Ground state of 4 logarithmic charges on the real line beside 1 fixed charge

4 classical unit charges move on the real line, with the pair energy −ln|x − x′|. Each also has the energy U(x) = x²/2 − (3/2)x − 5 ln|x|, from a displaced harmonic trap and a charge 5 fixed at 0. Find the lowest energy E₀, and how many charges lie on each side of 0.

Bounds, including the cost of any other n, are rounded outwards (lower ones down, upper ones up). Gaps come from the printed bounds.

With the order fixed, and the number n of charges left of 0, every term is convex, so the energy lies above its tangent plane and a stationary point is that sector's minimum. Following Stieltjes, let y = Π(x − x_i). The force on x_i from the other mobile charges is y″/(2y′), and must equal U′ = x − 3/2 − 5/x. So xy″ + (−2x² + 3x + 10)y′ vanishes at all 4 zeros of y, and is a multiple of y. The leading power fixes the factor as −8x + λ, with λ still free.

Moving −8xy to the left leaves a tridiagonal eigenvalue problem for λ:
1 ↦ 8x
x ↦ 6x² + 3x + 10
x² ↦ 4x³ + 6x² + 22x
x³ ↦ 2x⁴ + 9x³ + 36x²
x⁴ ↦ 12x⁴ + 52x³
The leading minors of λ minus this matrix, by the three-term recursion, are
λ
λ² − 3λ − 80
λ³ − 9λ² − 194λ + 480
λ⁴ − 18λ³ − 257λ² + 2658λ + 7200
λ⁵ − 30λ⁴ − 145λ³ + 6678λ² − 4520λ − 136320

The last has 5 real roots. Each gives a y with a different n, as isolating its zeros in interval arithmetic shows, so every sector is covered. Σx and E use the unrounded zeros.
λ | Σx | zeros | n | E, at least
−13.757 | 12.878 | 1.928, 2.766, 3.613, 4.571 | 0 | −20.748447
−4.19 | 8.095 | −1.83, 2.331, 3.286, 4.308 | 1 | −19.1067
5.641 | 3.179 | −2.245, −1.382, 2.83, 3.977 | 2 | −13.7065
15.839 | −1.919 | −2.559, −1.764, −1.096, 3.501 | 3 | −4.5592
26.467 | −7.233 | −2.827, −2.067, −1.445, −0.895 | 4 | 8.5215
Each sector attains its E, so −20.748447 ≤ E₀ ≤ −20.748446, with n = 0. Any other n costs at least 1.6 more. For n = 0, y ≈ x⁴ − 12.88x³ + 60.27x² − 121.2x + 88.09.

Cluster bounds, for comparison. Averaging over all subsets of m charges, E is 12/(m(m − 1)) times the mean energy of a subset in the weaker field tU, with t = (m − 1)/3. The same equation gives a subset's minimum. The last column is the gap per pair, relative to the unit coupling.
m | t | best positions | minimum | factor | lower bound | gap
2 | 1/3 | 2.228, 4.206 | −3.85271 | 6 | −23.117 | 39%
3 | 2/3 | 2.033, 3.183, 4.441 | −10.77012 | 2 | −21.541 | 13%